Adding strictly correlated electrons to 7 sites of a honeycomb lattice

A finite lattice model has any number of electrons, at most two per site. Along two unit vectors at 60°, the sites are A (4,0), B (3,1), C (3,2), D (2,3), E (2,4), F (0,5), G (1,5):

     A
    B
     C
    D
     E
  F G

The softened Coulomb pair energy 180/(r + 1) is rounded to w = 90, 66, 60, 49, 45, 40, 39, 34, 32 at squared distances r² = 1, 3, 4, 7, 9, 12, 13, 19, 21. A pair on one site has w = 180. For 0 ≤ x ≤ 1 the mean occupations are ρ = A x, B 1, C 0.4, D 0.4, E 0.1 + x, F 1, G 0.5. A plan is a mixture of configurations (lists of occupied sites) with these means, and V(x) is the least mean repulsion of any plan.

The pair energies are
    A   B   C   D   E   F   G
A 180  90  66  49  40  32  34
B     180  90  66  49  39  40
C         180  90  66  45  49
D             180  90  60  66
E                 180  66  90
F                     180  90
G                         180

Lower bounds. For a potential u on the sites, let c be the least of repulsion minus summed u over the 2187 configurations. Averaging over a plan gives V(x) ≥ c + Σ u_i ρ_i(x), a line of slope u_A + u_E. Each u below is optimal at the stated x, and a configuration that attains c is in brackets.
1. At x = 0, u = (156, 193, 184, 192, 181, 189, 196) has c = 325 − 734 = −409 (ABFG) and Σuρ = 648.5 + 337x, so V ≥ 239.5 + 337x.
2. At x = 1, u = (262, 308, 316, 314, 384, 272, 303) has c = 886 − 1845 = −959 (ABCEFG) and Σuρ = 1021.9 + 646x, so V ≥ 62.9 + 646x.
3. Lines 1 and 2 cross at x ≈ 0.57, where u = (211, 251, 250, 265, 269, 227, 254) has c = 581 − 1223 = −642 (ABDEF) and Σuρ = 837.9 + 480x, so V ≥ 195.9 + 480x.
4. Lines 1 and 3 cross at x ≈ 0.30, where u = (205, 245, 244, 252, 232, 221, 230) has c = 566 − 1153 = −587 (ABDFG) and Σuρ = 802.6 + 437x, so V ≥ 215.6 + 437x.
5. Lines 2 and 3 cross at x ≈ 0.80, where u = (262, 308, 316, 314, 318, 272, 303) has c = 886 − 1779 = −893 (ABCEFG) and Σuρ = 1015.3 + 580x, so V ≥ 122.3 + 580x.
6. Lines 1 and 4 cross at x ≈ 0.24, where u = (171, 211, 210, 218, 198, 189, 196) has c = 336 − 789 = −453 (ABDF) and Σuρ = 689 + 369x, so V ≥ 236 + 369x.
7. Lines 3 and 4 cross at x ≈ 0.46, where u = (205, 245, 244, 252, 256, 227, 254) has c = 566 − 1183 = −617 (ABDFG) and Σuρ = 823 + 461x, so V ≥ 206 + 461x.
8. Lines 3 and 5 cross at x ≈ 0.74, where u = (228, 274, 282, 280, 284, 240, 269) has c = 583 − 1308 = −725 (ABCEF) and Σuρ = 901.7 + 512x, so V ≥ 176.7 + 512x.
9. Lines 1 and 6 cross at x ≈ 0.11, where u = (162, 202, 201, 209, 198, 189, 196) has c = 316 − 751 = −435 (ABEF) and Σuρ = 672.8 + 360x, so V ≥ 237.8 + 360x.
10. Lines 3 and 7 cross at x ≈ 0.53, where u = (205, 245, 244, 259, 263, 227, 254) has c = 566 − 1190 = −624 (ABDFG) and Σuρ = 826.5 + 468x, so V ≥ 202.5 + 468x.
11. Lines 1 and 9 cross at x ≈ 0.07, where u = (162, 199, 190, 198, 187, 189, 196) has c = 316 − 737 = −421 (ABEF) and Σuρ = 659.9 + 349x, so V ≥ 238.9 + 349x.

Upper bounds. At both ends, and wherever the highest line changes, a plan attains it:
x = 0: 0.4 BCFG + 0.4 BDF + 0.1 BEF + 0.1 BFG costs 0.4·353 + 0.4·165 + 0.1·154 + 0.1·169 = 239.5.
Lines 1 and 11, x = 0.6/12 = 0.05: 0.4 BCFG + 0.35 BDF + 0.15 BEF + 0.05 ABFG + 0.05 BDFG costs 0.4·353 + 0.35·165 + 0.15·154 + 0.05·325 + 0.05·361 = 256.35.
Lines 11 and 9, x = 1.1/11 = 0.1: 0.4 BCFG + 0.3 BDF + 0.1 ABEF + 0.1 BDFG + 0.1 BEF costs 0.4·353 + 0.3·165 + 0.1·316 + 0.1·361 + 0.1·154 = 273.8.
Lines 9 and 6, x = 1.8/9 = 0.2: 0.3 BCFG + 0.2 ABEF + 0.2 BDF + 0.2 BDFG + 0.1 BCEF costs 0.3·353 + 0.2·316 + 0.2·165 + 0.2·361 + 0.1·355 = 309.8.
Lines 6 and 4, x = 20.4/68 = 0.3: 0.3 BDFG + 0.2 ABEF + 0.2 BCEF + 0.2 BCFG + 0.1 ABDF costs 0.3·361 + 0.2·316 + 0.2·355 + 0.2·353 + 0.1·336 = 346.7.
Lines 4 and 7, x = 9.6/24 = 0.4: 0.3 BCEF + 0.2 ABDFG + 0.2 ABEF + 0.2 BDFG + 0.1 BCFG costs 0.3·355 + 0.2·566 + 0.2·316 + 0.2·361 + 0.1·353 = 390.4.
Lines 7 and 10, x = 3.5/7 = 0.5: 0.4 BCEF + 0.3 ABDFG + 0.1 ABEF + 0.1 ABEFG + 0.1 BDFG costs 0.4·355 + 0.3·566 + 0.1·316 + 0.1·570 + 0.1·361 = 436.5.
Lines 10 and 3, x = 6.6/12 = 0.55: 0.4 BCEF + 0.35 ABDFG + 0.15 ABEFG + 0.05 ABEF + 0.05 BDEF costs 0.4·355 + 0.35·566 + 0.15·570 + 0.05·316 + 0.05·370 = 459.9.
Lines 3 and 8, x = 19.2/32 = 0.6: 0.4 BCEF + 0.3 ABDFG + 0.2 ABEFG + 0.1 ABDEF costs 0.4·355 + 0.3·566 + 0.2·570 + 0.1·581 = 483.9.
Lines 8 and 5, x = 54.4/68 = 0.8: 0.3 ABDEF + 0.2 ABCEF + 0.2 ABEFG + 0.2 BCEFG + 0.1 ABDFG costs 0.3·581 + 0.2·583 + 0.2·570 + 0.2·624 + 0.1·566 = 586.3.
Lines 5 and 2, x = 59.4/66 = 0.9: 0.4 ABDEF + 0.2 ABCEFG + 0.2 ABEFG + 0.1 ABCEF + 0.1 BCEFG costs 0.4·581 + 0.2·886 + 0.2·570 + 0.1·583 + 0.1·624 = 644.3.
x = 1: 0.4 ABCEFG + 0.4 ABDEF + 0.1 ABEEF + 0.1 ABEFG costs 0.4·886 + 0.4·581 + 0.1·651 + 0.1·570 = 708.9.
Mixing neighbouring plans attains it in between, so V is exact throughout. Its greatest sag below its end-to-end chord is 37.77, and relative to that the largest gap was 101% with 2 lines, 17% with 3 or 4, 12% with 5 to 7, 2.2% with 8 and 0.76% with 9 or 10.

At a kink two potentials are optimal, so their difference stops a combination of counts n from fluctuating:
x | slope | in every optimal plan
0.05 | 337 → 349 | n(ABCDE) = 2
0.1 | 349 → 360 | 11n(CDE) + 3n(B) = 14
0.2 | 360 → 369 | n(ABCD) = 2
0.3 | 369 → 437 | 17n(ABCDEG) + 16n(F) = 67
0.4 | 437 → 461 | 4n(EG) + n(F) = 5
0.5 | 461 → 468 | n(DE) = 1
0.55 | 468 → 480 | n(ABCDE) = 3
0.6 | 480 → 512 | 32n(C) + 23n(B) + 17n(A) + 15n(DEG) + 13n(F) = 83, and also n(AC) = 1
0.8 | 512 → 580 | 17n(ABCDEG) + 16n(F) = 84
0.9 | 580 → 646 | n(E) = 1
For any bias b between 369 and 437, V(x) − bx is least at x = 0.3. Of the slope's overall rise of 309, the kinks where the total number is sharp carry 68 at x = 0.3 (four electrons) and 68 at x = 0.8 (five electrons).